A Delsarte–Yudin test of the roots of D₄ as a ground state of −r on S³

N = 24 classical particles lie on the unit sphere in ℝ⁴, and r is the chord between two. The energy E sums −r over all 276 pairs, and E₀ is its minimum. The candidate is the vectors in ℝ⁴ with 2 entries ±1 and any others 0, normalized.

Bounds are rounded outwards (lower ones down, upper ones up). Unlike other decimals, differences from a bound (also as percentages) use its printed value.

A vector that shares j nonzero positions with a given one, i of them with the opposite sign, can be chosen in C(2, j) C(j, i) C(2, 2 − j) 2^(2 − j) ways, and the inner product is (j − 2i)/2.

With t = x·y = 1 − r²/2, a pair has f(t) = −(2 − 2t)^(1/2). The zonal polynomials of S³ are P₁ = t, P₂ = (4t² − 1)/3, P₃ = 2t³ − t, P₄ = (16t⁴ − 12t² + 1)/5, P₅ = (16t⁵ − 16t³ + 3t)/3, P₆ = (64t⁶ − 80t⁴ + 24t² − 1)/7, … Decimals are calculated from unrounded values, and then rounded.
t | partners n | f | P₂ | P₃ | P₄ | P₅
−1 | 1 | −2 | 1 | −1 | 1 | −1
−1/2 | 8 | −1.7320508 | 0 | 1/4 | −1/5 | 0
0 | 6 | −1.4142136 | −1/3 | 0 | 1/5 | 0
1/2 | 8 | −1 | 0 | −1/4 | −1/5 | 0
So E/N = ½ Σ n f = −16.170844. The candidate's structure factors S_k = 1 + Σ n P_k are S₁ = 0, S₂ = 0, S₃ = 0, S₄ = 0, S₅ = 0, S₆ = 24/7, so it's a 5-design. Any configuration's S_k are sums of squares, and for h = Σ c_k P_k,
2E/N = 24c₀ − h(1) + Σ n (f − h) + Σ_(k≥1) c_k S_k.
A bound needs h ≤ f and c₁, c₂, … ≥ 0.

Interpolating f at its own −1, −1/2, −1/2, 0, 0, 1/2, 1/2 gives Newton coefficients −2, 0.53589838, 0.082903769, 0.033744674, 0.018687605, 0.019104148, 0.023190697, and h = −1.3606576 + 0.76709925 P₁ + 0.17677108 P₂ + 0.070096876 P₃ + 0.028650608 P₄ + 0.010104411 P₅ + 0.0025364825 P₆. It proves E₀/N ≥ −16.17520, and misses the candidate by (c₆S₆)/2 ≈ 0.0044.

In an ideal 5-design, the 23 partners would have Σt = −1, Σt² = 5, Σt³ = −1, Σt⁴ = 2, Σt⁵ = −1. Gauss quadrature puts them at the roots of 10t³ + 6t² − 3t − 1, that is at −0.8174, −0.2576, 0.475, with weights 3.32, 10.42, 9.26. Let h touch f nearby. The divided differences of f at −9/11, −9/11, −1/4, −1/4, 7/15, 7/15 are
order 0: −1.9069252, −1.9069252, −1.5811388, −1.5811388, −1.0327956, −1.0327956
order 1: 0.52440442, 0.57338397, 0.63245553, 0.76513015, 0.96824584
order 2: 0.086204006, 0.10396594, 0.18512737, 0.28341724
order 3: 0.031261009, 0.06316809, 0.13714866
order 4: 0.024833341, 0.05757922
order 5: 0.025486179
Newton's products expand as
t + 9/11 = 9/11 + P₁
(t + 9/11)² = 445/484 + (18/11) P₁ + (3/4) P₂
(t + 9/11)²(t + 1/4) = 1237/1936 + (191/121) P₁ + (249/176) P₂ + (1/2) P₃
(t + 9/11)²(t + 1/4)² = 4293/7744 + (1457/968) P₁ + (13359/7744) P₂ + (47/44) P₃ + (5/16) P₄
(t + 9/11)²(t + 1/4)²(t − 7/15) = 4553/38720 + (24799/58080) P₁ + (28049/38720) P₂ + (45103/58080) P₃ + (551/1056) P₄ + (3/16) P₅
So h = −1.3618715 + 0.76307179 P₁ + 0.17018201 P₂ + 0.061948749 P₃ + 0.021058605 P₄ + 0.0047786586 P₅. The slack f − h = (t + 9/11)²(t + 1/4)²(t − 7/15)² f⁽⁶⁾(ξ)/720 is nonnegative, like every derivative of f. Hence E₀/N ≥ (24c₀ − h(1))/2 ≈ (24 × (−1.3618715) − (−0.34083169))/2, and
−16.17205 ≤ E₀/N ≤ −16.17084.

These bounds differ by 0.00121, which is 0.22% of the 0.552 saved over random positions. Of the slack, 17.9% comes from t = −1, 27.1% from t = −1/2, 43.5% from t = 0 and 11.5% from t = 1/2. The best of 100 numerical descents has the candidate's energy, to 0.01% of the gap, so its optimality is left open here.

Lower degrees give −16.62 (degree 1, contacts at −0.043), −16.30 (degree 2, contacts at −1, 0.182), −16.190 (degree 3, contacts at −0.545, 0.387) and −16.1748 (degree 4, contacts at −1, −0.369, 0.452).